Choosing among the T1 and T2′ conditions

Example 1: carbon disulfide with its C–S3 bond stretched to 2.20 Å, in 6-31G

Carbon disulfide (CS₂, SMILES S=C=S, with its heavy atoms numbered from the left), with its C–S3 bond stretched from 1.55 to 2.20 Å. Its nuclei are fixed at these points, in Å:
S1 0 0 1.824
C 0 0 0.274
S3 0 0 −1.926
We keep 16 electrons in 24 localized RHF/6-31G orbitals, and freeze 22 core electrons. Filled in Hartree–Fock: 1 = s(S1), 2 = σ(S1–C), 3 = πx(S1–C), 4 = πy(S1–C), 5 = σ(C–S3), 6 = s(S3), 7 = px(S3), 8 = py(S3). Empty: 9 = σ*(S1–C), 10 = πx*(S1–C), 11 = πy*(S1–C), 12 = σ*(C–S3). Outer (empty, and beyond the valence shells): 13–16 = s, px, py, pz on S1; 17–20 = s, px, py, pz on C; 21–24 = s, px, py, pz on S3.

H is the Hamiltonian in these orbitals, defined by its integrals rounded to doubles, and E₀ is its lowest singlet energy, in this finite basis and not the continuum. Energies are in millihartree, measured from the Hartree–Fock energy, rounded to −832.69426 hartree. Hartree–Fock means the solution that our iterations reach, which need not be the lowest. Bounds are proved, rounding errors included, and other numbers are only computed. The bounds are rounded outwards, and the windows between them come from the printed numbers. A solve can stop short of its optimum, usually by under 0.1 millihartree, so two solves of the same program can differ slightly.

A lower bound L comes from a semidefinite program that writes H − L as a sum of squares, plus terms that vanish at this electron number and spin. The P, Q and G conditions supply the squares O†O in which O is a sum of terms a_p a_q (P), of terms a†_p a†_q (Q), or of terms a†_p a_q and a constant (G). The T2′ condition supplies (C + u)†(C + u) + (C + v)(C + v)†, whose three-body parts cancel. Here C is a sum of cubic terms a†_p a_q a_r, and u and v are sums of single annihilators. The T1 condition supplies C†C + CC† with C a sum of terms a_p a_q a_r. For a singlet, T1 and T2′ each split by the spin of C, into a doublet and a quartet part. The quartet part of T2′ has no u or v, so it is plain T2. The dual program minimizes the energy over one- and two-electron density matrices that give the vanishing terms a zero mean and no allowed square a negative one. No real state need have these relaxed density matrices. A square's mean is a quadratic form in its coefficients, so each condition says that this form's matrix has no negative eigenvalue. To write it, we normal-order the terms with respect to Hartree–Fock, and count distinct products of spin-orbital operators as orthonormal.

An upper bound comes from a trial state, for which we try two or more choices of orbitals and starting point, suggested by a rough solve with the whole T2′ doublet, and keep the most promising. Apart from the bound, we compute the state's second-order perturbation correction, from a random sample of its terms if there are too many to sum.

A selected-CI trial state of about 1 million determinants in localized orbitals gives E₀ ≤ −241.6, and second-order perturbation theory would lower its energy by 1.5. P, Q and G give E₀ ≥ −328.0, so the window between the bounds is 86.4 wide.

P, Q, G and the whole T2′ doublet give E₀ ≥ −249.2, a window of 7.6. With all of T1 and the T2 quartet as well, E₀ ≥ −248.7, a window of 7.1.

In full, the cubic conditions have 4600 rows (T1 doublet), 2024 rows (T1 quartet), 13824 rows (T2′ doublet) and 6624 rows (T2 quartet), one for each independent cubic term. We now start again without them, and add only some at a time, chosen by where their three orbital indices lie. Each round tries several additions, and keeps the one that gains most per new row. We stop after nine rounds, or sooner if we have fewer than four additions to try, or if what is left to gain is under 3% of the rise from our first bound to the whole T2′ doublet's. The sets of orbitals are these.
set | what it holds | orbitals
occupied | the filled orbitals | 1–8
valence | the valence orbitals | 1–12
C | the orbitals that involve C | 2–5, 9–12, 17–20
correlated | the orbitals whose occupation changes most in the trial state | 5, 10–12

Before trying a change, we find the lowest and the fifth-lowest eigenvalue of the enlarged matrix at the present relaxed density matrices, in thousandths. A negative eigenvalue is a violation, and any above −0.05 is shown as 0.

For each cubic condition we consider all its rows, those with a repeated index, and those with at least one, two or three indices in each set. A round's candidates are the ones that would add at least 20 rows and at least 25% to our cubic rows, with only one of each size for each condition. If there are more than nine, we make a quick estimate of the lowest eigenvalue with each, and try the six with the lowest ratio of that to √(new rows), and three others at random.

Round 1. We try 9 of the 42 candidates.
addition | new rows | lowest eigenvalue | fifth
(a) T1 doublet, at least one index in the occupied set | 3240 | −23.4 | −15.4
(b) T1 quartet, at least one index in the correlated set | 884 | −8.9 | −5.0
(c) T2′ doublet, all three indices in the occupied set | 512 | −11.9 | −3.4
(d) T2′ doublet, all three indices in the C set | 1728 | −35.9 | −20.3
(e) T2′ doublet, all three indices in the correlated set | 64 | −7.0 | 0
(f) T2′ doublet, at least two indices in the correlated set | 1024 | −32.1 | −15.8
(g) T2′ doublet, at least one index in the correlated set | 5824 | −61.7 | −35.3
(h) T2′ doublet, a repeated index | 1680 | −35.1 | −12.8
(i) T2 quartet, all three indices in the correlated set | 24 | −3.7 | 0
Gains (here and below, from the unrounded bounds), largest first: (g) 40.4, (d) 14.0, (a) 13.6, (h) 12.3, (f) 6.7, (b) 2.6, (c) 0.44, (e) 0.25, (i) 0.06.
We add (d), which gives E₀ ≥ −314.0, a window of 72.4.

Round 2, with 1728 rows of T2′ doublet. We try 9 of the 35 candidates.
addition | new rows | lowest eigenvalue | fifth
(a) T1 doublet, at least one index in the C set | 4028 | −14.8 | −10.6
(b) T2′ doublet, all three indices in the occupied set | 448 | −20.8 | −11.7
(c) T2′ doublet, at least two indices in the occupied set | 3136 | −34.8 | −26.4
(d) T2′ doublet, all three indices in the valence set | 1216 | −32.6 | −28.1
(e) T2′ doublet, at least two indices in the valence set | 5632 | −40.9 | −34.1
(f) T2′ doublet, at least two indices in the correlated set | 576 | −19.2 | −9.2
(g) T2′ doublet, at least one index in the correlated set | 4608 | −37.5 | −25.5
(h) T2′ doublet, a repeated index | 1272 | −20.5 | −18.3
(i) T2 quartet, at least two indices in the correlated set | 464 | −3.0 | 0
Gains, largest first: (e) 53.0, (c) 36.1, (g) 34.7, (d) 22.0, (h) 21.0, (a) 11.5, (f) 9.4, (b) 7.7, (i) 0.07.
We add (d), which gives E₀ ≥ −292.1, a window of 50.5.

Round 3, with 2944 rows of T2′ doublet. We try 9 of the 25 candidates.
addition | new rows | lowest eigenvalue | fifth
(a) T1 doublet, at least one index in the occupied set | 3240 | −5.4 | −3.0
(b) T1 doublet, at least one index in the C set | 4028 | −5.6 | −2.8
(c) T2′ doublet, at least two indices in the occupied set | 2112 | −8.1 | −6.3
(d) T2′ doublet, at least one index in the occupied set | 7296 | −16.9 | −12.8
(e) T2′ doublet, at least one index in the C set | 9216 | −15.8 | −12.1
(f) T2′ doublet, at least one index in the correlated set | 3840 | −12.9 | −6.7
(g) T2′ doublet, a repeated index | 1040 | −6.0 | −4.5
(h) T2′ doublet, in full | 10880 | −17.9 | −14.0
(i) T2 quartet, all three indices in the C set | 792 | 0 | 0
Gains, largest first: (h) 42.9, (d) 40.5, (e) 34.4, (f) 19.4, (c) 18.1, (g) 13.1, (b) 3.4, (a) 2.2, (i) 0.00.
We add (g), which gives E₀ ≥ −279.0, a window of 37.4.

Round 4, with 3984 rows of T2′ doublet. We try 9 of the 22 candidates.
addition | new rows | lowest eigenvalue | fifth
(a) T1 doublet, in full | 4600 | −3.2 | −2.7
(b) T1 quartet, in full | 2024 | −2.0 | −0.4
(c) T2′ doublet, at least two indices in the occupied set | 1872 | −4.2 | −2.9
(d) T2′ doublet, at least one index in the occupied set | 6816 | −10.0 | −6.3
(e) T2′ doublet, at least two indices in the C set | 4080 | −5.5 | −3.1
(f) T2′ doublet, at least one index in the C set | 8544 | −9.7 | −6.0
(g) T2′ doublet, at least one index in the correlated set | 3648 | −7.4 | −3.8
(h) T2′ doublet, in full | 9840 | −11.0 | −7.1
(i) T2 quartet, at least one index in the C set | 5832 | −1.2 | −0.8
Gains, largest first: (h) 29.8, (d) 28.6, (f) 25.0, (g) 14.8, (e) 13.2, (c) 12.9, (a) 4.2, (i) 0.60, (b) 0.17.
We add (c), which gives E₀ ≥ −266.1, a window of 24.5.

Round 5, with 5856 rows of T2′ doublet. We try 9 of the 21 candidates.
addition | new rows | lowest eigenvalue | fifth
(a) T1 doublet, at least one index in the correlated set | 1940 | −1.1 | 0
(b) T1 quartet, at least one index in the C set | 1804 | 0 | 0
(c) T2′ doublet, at least one index in the occupied set | 4944 | −5.0 | −3.4
(d) T2′ doublet, at least two indices in the valence set | 2208 | −4.0 | −2.8
(e) T2′ doublet, at least one index in the valence set | 6672 | −6.3 | −3.8
(f) T2′ doublet, at least one index in the C set | 6960 | −5.6 | −3.4
(g) T2′ doublet, at least one index in the correlated set | 3216 | −4.5 | −2.9
(h) T2′ doublet, in full | 7968 | −6.4 | −3.9
(i) T2 quartet, at least one index in the correlated set | 2824 | −0.9 | −0.2
Gains, largest first: (h) 16.9, (e) 16.8, (c) 15.7, (f) 15.4, (d) 11.9, (g) 11.2, (i) 0.03, (a) 0.02, (b) 0.00.
We add (d), which gives E₀ ≥ −254.2, a window of 12.6.

Round 6, with 8064 rows of T2′ doublet. We try 9 of the 14 candidates.
addition | new rows | lowest eigenvalue | fifth
(a) T1 doublet, at least one index in the occupied set | 3240 | −1.7 | −0.8
(b) T1 doublet, at least one index in the C set | 4028 | −0.7 | −0.4
(c) T1 doublet, in full | 4600 | −2.3 | −1.9
(d) T1 quartet, in full | 2024 | −1.1 | 0
(e) T2′ doublet, at least one index in the occupied set | 3024 | −2.1 | −1.2
(f) T2′ doublet, at least one index in the valence set | 4464 | −2.2 | −1.3
(g) T2′ doublet, at least one index in the C set | 4752 | −1.5 | −0.9
(h) T2′ doublet, in full | 5760 | −2.3 | −1.5
(i) T2 quartet, at least one index in the correlated set | 2824 | −0.2 | 0
Gains, largest first: (h) 5.0, (f) 4.9, (e) 4.3, (g) 3.5, (c) 1.0, (a) 0.32, (d) 0.06, (b) 0.02, (i) 0.01.
We add (e), which gives E₀ ≥ −249.9, a window of 8.3.

Example 2: CS at 1.75 Å (singlet), in cc-pVDZ

The definitions and methods carry over from above, with every symbol now referring to this example.

CS, with its nuclei 1.75 Å apart along z. We keep 10 electrons in 26 localized RHF/cc-pVDZ orbitals, and freeze 12 core electrons. Filled in Hartree–Fock: 1 = s(C), 2 = σ(C–S), 3 = πx(C–S), 4 = πy(C–S), 5 = s(S). Empty: 6 = σ*(C–S), 7 = πx*(C–S), 8 = πy*(C–S). Outer (empty, and beyond the valence shells): 9–17 = s, px, py, pz, dxy, dyz, dz², dxz, dx²−y² on C; 18–26 = s, px, py, pz, dxy, dyz, dz², dxz, dx²−y² on S.

Energies are in millihartree, measured from the Hartree–Fock energy, rounded to −435.28819 hartree.

A selected-CI trial state of about 1 million determinants in localized orbitals gives E₀ ≤ −295.9, and second-order perturbation theory would lower its energy by 1.1. P and G alone give E₀ ≥ −384.5, so the window between the bounds is 88.6 wide.

P, Q, G and the whole T2′ doublet give E₀ ≥ −301.4, a window of 5.5. All of T1 and the T2 quartet add less than 0.1 to that.

In full, the cubic conditions have 5850 rows (T1 doublet), 2600 rows (T1 quartet), 17576 rows (T2′ doublet) and 8450 rows (T2 quartet), one for each independent cubic term. The sets of orbitals are these.
set | what it holds | orbitals
occupied | the filled orbitals | 1–5
π | the π bonds and antibonds | 3, 4, 7, 8
valence | the valence orbitals | 1–8
correlated | the orbitals whose occupation changes most in the trial state | 1–4, 6–8

We also try Q in every round until we add it.

Round 1. We try Q and 9 of the 53 candidates.
addition | new rows | lowest eigenvalue | fifth
(a) Q, in full | 676 | −99.2 | −3.5
(b) T1 doublet, all three indices in the π set | 20 | −40.3 | 0
(c) T1 doublet, all three indices in the valence set | 168 | −84.6 | −23.4
(d) T1 doublet, all three indices in the correlated set | 112 | −77.9 | −22.1
(e) T1 quartet, at least two indices in the π set | 136 | −11.5 | −4.6
(f) T2′ doublet, all three indices in the occupied set | 125 | −65.3 | −31.8
(g) T2′ doublet, all three indices in the π set | 64 | −72.5 | −16.1
(h) T2′ doublet, all three indices in the correlated set | 343 | −119.5 | −62.6
(i) T2′ doublet, in full | 17576 | −132.4 | −104.1
(j) T2 quartet, at least one index in the correlated set | 5201 | −44.9 | −28.6
Gains (here and below, from the unrounded bounds), largest first: (i) 83.1, (j) 21.6, (h) 8.2, (a) 7.2, (c) 4.8, (d) 4.1, (g) 1.1, (f) 0.94, (b) 0.68, (e) 0.28.
We add (d), which gives E₀ ≥ −380.4, a window of 84.5.

Round 2, with 112 rows of T1 doublet. We try Q and 9 of the 49 candidates.
addition | new rows | lowest eigenvalue | fifth
(a) Q, in full | 676 | −38.7 | −2.6
(b) T1 doublet, all three indices in the valence set | 56 | −16.9 | −2.3
(c) T1 doublet, a repeated index | 608 | −26.8 | −26.1
(d) T1 quartet, at least two indices in the correlated set | 434 | −3.7 | −1.0
(e) T2′ doublet, at least two indices in the occupied set | 1700 | −26.1 | −17.9
(f) T2′ doublet, all three indices in the valence set | 512 | −49.4 | −24.7
(g) T2′ doublet, all three indices in the correlated set | 343 | −38.2 | −11.2
(h) T2′ doublet, a repeated index | 1976 | −51.3 | −12.5
(i) T2′ doublet, in full | 17576 | −71.2 | −43.4
(j) T2 quartet, all three indices in the valence set | 224 | −16.9 | −6.8
Gains, largest first: (i) 79.0, (e) 24.7, (h) 7.1, (f) 6.0, (g) 4.1, (a) 3.8, (c) 3.1, (j) 1.5, (b) 0.68, (d) 0.17.
We add (e), which gives E₀ ≥ −355.7, a window of 59.8.

Round 3, with 112 rows of T1 doublet and 1700 rows of T2′ doublet. We try Q and 9 of the 34 candidates.
addition | new rows | lowest eigenvalue | fifth
(a) Q, in full | 676 | −37.1 | 0
(b) T1 doublet, at least two indices in the occupied set | 497 | −11.5 | −0.8
(c) T1 doublet, at least two indices in the valence set | 1208 | −27.1 | −26.9
(d) T1 doublet, a repeated index | 608 | −33.3 | −33.0
(e) T1 quartet, at least one index in the π set | 1060 | −3.8 | −0.4
(f) T2′ doublet, at least two indices in the π set | 752 | −31.4 | −9.9
(g) T2′ doublet, at least two indices in the valence set | 2268 | −41.0 | −16.9
(h) T2′ doublet, at least two indices in the correlated set | 1944 | −39.8 | −15.8
(i) T2′ doublet, a repeated index | 1596 | −40.8 | −12.7
(j) T2 quartet, at least one index in the correlated set | 5201 | −6.0 | −4.4
Gains, largest first: (g) 35.5, (h) 31.7, (i) 14.6, (f) 13.1, (j) 5.2, (a) 4.4, (c) 3.1, (d) 2.8, (b) 0.75, (e) 0.09.
We add (f), which gives E₀ ≥ −342.5, a window of 46.6.

Round 4, with 112 rows of T1 doublet and 2452 rows of T2′ doublet. We try Q and 9 of the 29 candidates.
addition | new rows | lowest eigenvalue | fifth
(a) Q, in full | 676 | −18.4 | 0
(b) T1 doublet, at least two indices in the correlated set | 931 | −6.0 | −5.1
(c) T1 quartet, in full | 2600 | 0 | 0
(d) T2′ doublet, at least one index in the occupied set | 6099 | −26.5 | −10.3
(e) T2′ doublet, at least two indices in the valence set | 1516 | −15.1 | −5.2
(f) T2′ doublet, at least one index in the valence set | 9292 | −27.5 | −11.5
(g) T2′ doublet, at least two indices in the correlated set | 1192 | −11.9 | −4.1
(h) T2′ doublet, at least one index in the correlated set | 8320 | −22.8 | −11.1
(i) T2′ doublet, a repeated index | 1444 | −17.4 | −3.2
(j) T2 quartet, a repeated index | 650 | 0 | 0
Gains, largest first: (f) 40.2, (h) 36.3, (d) 35.9, (e) 22.3, (g) 18.5, (i) 11.1, (a) 2.9, (b) 0.54, (c) 0.00, (j) 0.00.
We add (g), which gives E₀ ≥ −324.0, a window of 28.1.

Round 5, with 112 rows of T1 doublet and 3644 rows of T2′ doublet. We try Q and 9 of the 24 candidates.
addition | new rows | lowest eigenvalue | fifth
(a) Q, in full | 676 | −9.7 | 0
(b) T1 doublet, at least two indices in the valence set | 1208 | −2.9 | −1.0
(c) T1 doublet, in full | 5738 | −9.8 | −9.3
(d) T1 quartet, at least one index in the correlated set | 1631 | 0 | 0
(e) T2′ doublet, at least one index in the occupied set | 5184 | −14.2 | −3.9
(f) T2′ doublet, at least one index in the π set | 4104 | −6.4 | −4.0
(g) T2′ doublet, at least one index in the valence set | 8100 | −15.9 | −4.4
(h) T2′ doublet, at least one index in the correlated set | 7128 | −9.0 | −4.2
(i) T2′ doublet, a repeated index | 1368 | −6.9 | −3.1
(j) T2′ doublet, in full | 13932 | −16.2 | −4.9
Gains, largest first: (j) 22.6, (g) 21.7, (e) 19.0, (h) 17.8, (f) 10.6, (i) 8.5, (c) 2.2, (a) 2.0, (d) 0.01, (b) 0.00.
We add (i), which gives E₀ ≥ −315.5, a window of 19.6.

Round 6, with 112 rows of T1 doublet and 5012 rows of T2′ doublet. We try Q and 9 of the 20 candidates.
addition | new rows | lowest eigenvalue | fifth
(a) Q, in full | 676 | −5.8 | 0
(b) T1 doublet, in full | 5738 | −5.9 | −5.4
(c) T2′ doublet, at least one index in the occupied set | 4914 | −8.5 | −2.1
(d) T2′ doublet, at least one index in the π set | 3888 | −6.7 | −1.7
(e) T2′ doublet, at least one index in the valence set | 7668 | −10.2 | −2.3
(f) T2′ doublet, at least one index in the correlated set | 6750 | −8.9 | −2.1
(g) T2′ doublet, in full | 12564 | −10.4 | −2.5
(h) T2 quartet, at least one index in the π set | 3368 | 0 | 0
(i) T2 quartet, at least two indices in the valence set | 1880 | 0 | 0
(j) T2 quartet, in full | 8450 | −0.2 | −0.1
Gains, largest first: (g) 14.1, (e) 13.7, (f) 12.3, (c) 12.0, (d) 8.2, (b) 1.2, (a) 1.0, (h) 0.00, (i) 0.00, (j) 0.00.
We add (c), which gives E₀ ≥ −303.5, a window of 7.6.

Example 3: [H₃C···H···H]⁻ with H1 1.12 Å from C and 1.48 Å from H6 (singlet), in 6-31G

The definitions and methods carry over from above, with every symbol now referring to this example.

The reacting complex [H₃C···H···H]⁻, with H1 1.12 Å from C and 1.48 Å from H6, in a straight line. Its nuclei are fixed at these points, in Å:
H1 0 0.88 0
C 0 −0.24 0
H3 −0.51 −0.601 0.884
H4 −0.51 −0.601 −0.884
H5 1.02 −0.601 0
H6 0 2.36 0
We keep 10 electrons in 18 localized RHF/6-31G orbitals, and freeze 2 core electrons. Filled in Hartree–Fock: 1 = σ(H1–C), 2 = σ(C–H3), 3 = σ(C–H4), 4 = σ(C–H5), 5 = s(H6). Empty: 6 = σ*(H1–C), 7 = σ*(C–H3), 8 = σ*(C–H4), 9 = σ*(C–H5). Outer (empty, and beyond the valence shells): 10 = s on H1; 11–14 = s, px, py, pz on C; 15 = s on H3; 16 = s on H4; 17 = s on H5; 18 = s on H6.

Energies are in millihartree, measured from the Hartree–Fock energy, rounded to −40.60729 hartree.

A selected-CI trial state of about 1 million determinants in localized orbitals gives E₀ ≤ −132.9, and second-order perturbation theory would lower its energy by 0.04. P and G alone give E₀ ≥ −174.1, so the window between the bounds is 41.2 wide.

P, Q, G and the whole T2′ doublet give E₀ ≥ −133.7, a window of 0.8. All of T1 and the T2 quartet add less than 0.1 to that.

In full, the cubic conditions have 1938 rows (T1 doublet), 816 rows (T1 quartet), 5832 rows (T2′ doublet) and 2754 rows (T2 quartet), one for each independent cubic term. The sets of orbitals are these.
set | what it holds | orbitals
occupied | the filled orbitals | 1–5
empty | the empty orbitals | 6–18
valence | the valence orbitals | 1–9
correlated | the orbitals whose occupation changes most in the trial state | 2–4

We also try Q in every round until we add it.

Round 1. We try Q and 9 of the 51 candidates.
addition | new rows | lowest eigenvalue | fifth
(a) Q, in full | 324 | −27.6 | −2.2
(b) T1 doublet, at least two indices in the occupied set | 365 | −16.4 | −9.8
(c) T1 doublet, all three indices in the valence set | 240 | −22.9 | −13.4
(d) T1 doublet, a repeated index | 306 | −26.4 | −20.5
(e) T1 quartet, at least one index in the correlated set | 361 | −3.6 | −2.8
(f) T2′ doublet, all three indices in the occupied set | 125 | −14.4 | 0
(g) T2′ doublet, all three indices in the valence set | 729 | −35.6 | −27.0
(h) T2′ doublet, a repeated index | 936 | −29.7 | −25.0
(i) T2′ doublet, in full | 5832 | −43.3 | −32.4
(j) T2 quartet, at least one index in the occupied set | 1740 | −11.0 | −8.6
Gains (here and below, from the unrounded bounds), largest first: (i) 40.4, (j) 16.3, (g) 14.3, (h) 13.4, (a) 7.5, (d) 7.0, (c) 6.0, (b) 1.9, (e) 1.3, (f) 0.43.
We add (c), which gives E₀ ≥ −168.1, a window of 35.2.

Round 2, with 240 rows of T1 doublet. We try Q and 9 of the 45 candidates.
addition | new rows | lowest eigenvalue | fifth
(a) Q, in full | 324 | −15.0 | −1.5
(b) T1 doublet, in full | 1698 | −15.4 | −14.8
(c) T1 doublet, at least two indices in the correlated set | 81 | −1.4 | −0.4
(d) T1 doublet, at least one index in the correlated set | 648 | −2.9 | −2.5
(e) T1 doublet, a repeated index | 234 | −13.6 | −12.6
(f) T2′ doublet, at least one index in the occupied set | 3635 | −23.6 | −11.1
(g) T2′ doublet, all three indices in the valence set | 729 | −13.0 | −6.3
(h) T2′ doublet, at least one index in the correlated set | 2457 | −20.7 | −7.9
(i) T2′ doublet, a repeated index | 936 | −16.0 | −6.1
(j) T2 quartet, all three indices in the empty set | 1014 | −0.7 | −0.5
Gains, largest first: (f) 33.4, (h) 21.3, (b) 12.9, (g) 8.4, (i) 8.4, (e) 5.9, (a) 4.7, (d) 3.3, (c) 0.40, (j) 0.26.
We add (e), which gives E₀ ≥ −162.2, a window of 29.3.

Round 3, with 474 rows of T1 doublet. We try Q and 9 of the 42 candidates.
addition | new rows | lowest eigenvalue | fifth
(a) Q, in full | 324 | −3.5 | −1.3
(b) T1 doublet, at least two indices in the empty set | 1284 | −3.8 | −3.3
(c) T2′ doublet, at least two indices in the occupied set | 1100 | −7.7 | −4.0
(d) T2′ doublet, at least one index in the occupied set | 3635 | −16.0 | −8.6
(e) T2′ doublet, all three indices in the valence set | 729 | −6.8 | −3.8
(f) T2′ doublet, at least two indices in the valence set | 2916 | −11.9 | −9.5
(g) T2′ doublet, at least one index in the valence set | 5103 | −16.2 | −10.7
(h) T2′ doublet, at least one index in the correlated set | 2457 | −12.3 | −5.1
(i) T2 quartet, all three indices in the valence set | 324 | −2.5 | −1.6
(j) T2 quartet, at least one index in the correlated set | 1179 | −3.1 | −2.6
Gains, largest first: (g) 28.4, (d) 27.5, (f) 23.0, (h) 17.3, (c) 13.5, (e) 5.6, (b) 5.3, (j) 4.1, (i) 1.0, (a) 0.83.
We add (c), which gives E₀ ≥ −148.7, a window of 15.8.

Round 4, with 474 rows of T1 doublet and 1100 rows of T2′ doublet. We try Q and 9 of the 29 candidates.
addition | new rows | lowest eigenvalue | fifth
(a) Q, in full | 324 | −3.0 | −1.1
(b) T1 doublet, at least two indices in the empty set | 1284 | −3.2 | −2.6
(c) T1 doublet, at least one index in the valence set | 1296 | −3.4 | −3.0
(d) T2′ doublet, at least one index in the occupied set | 2535 | −7.3 | −3.6
(e) T2′ doublet, in full | 4732 | −7.9 | −4.2
(f) T2′ doublet, at least two indices in the valence set | 1816 | −5.5 | −3.0
(g) T2′ doublet, at least one index in the valence set | 4003 | −7.9 | −4.1
(h) T2′ doublet, at least one index in the correlated set | 1521 | −5.5 | −3.4
(i) T2 quartet, at least one index in the valence set | 2430 | −1.9 | −1.3
(j) T2 quartet, in full | 2754 | −1.9 | −1.4
Gains, largest first: (e) 15.0, (g) 14.9, (d) 14.0, (f) 9.5, (h) 8.8, (c) 3.1, (j) 2.4, (i) 2.3, (b) 2.2, (a) 1.0.
We add (h), which gives E₀ ≥ −139.9, a window of 7.0.

Round 5, with 474 rows of T1 doublet and 2621 rows of T2′ doublet. We try Q and 9 of the 19 candidates.
addition | new rows | lowest eigenvalue | fifth
(a) Q, in full | 324 | −1.9 | 0
(b) T1 doublet, at least two indices in the empty set | 1284 | −1.7 | −1.5
(c) T1 doublet, in full | 1464 | −2.0 | −1.8
(d) T1 doublet, at least one index in the valence set | 1296 | −1.9 | −1.7
(e) T2′ doublet, at least one index in the occupied set | 1014 | −4.3 | −1.3
(f) T2′ doublet, in full | 3211 | −5.2 | −2.0
(g) T2′ doublet, at least two indices in the valence set | 1024 | −3.6 | −1.3
(h) T2′ doublet, at least one index in the valence set | 2482 | −5.1 | −1.9
(i) T2 quartet, at least two indices in the empty set | 2249 | −0.6 | −0.3
(j) T2 quartet, at least one index in the empty set | 2704 | −1.0 | −0.4
Gains, largest first: (f) 6.2, (h) 6.1, (e) 5.2, (g) 4.4, (c) 1.1, (d) 0.99, (a) 0.63, (b) 0.62, (j) 0.40, (i) 0.20.
We add (e), which gives E₀ ≥ −134.7, a window of 1.8.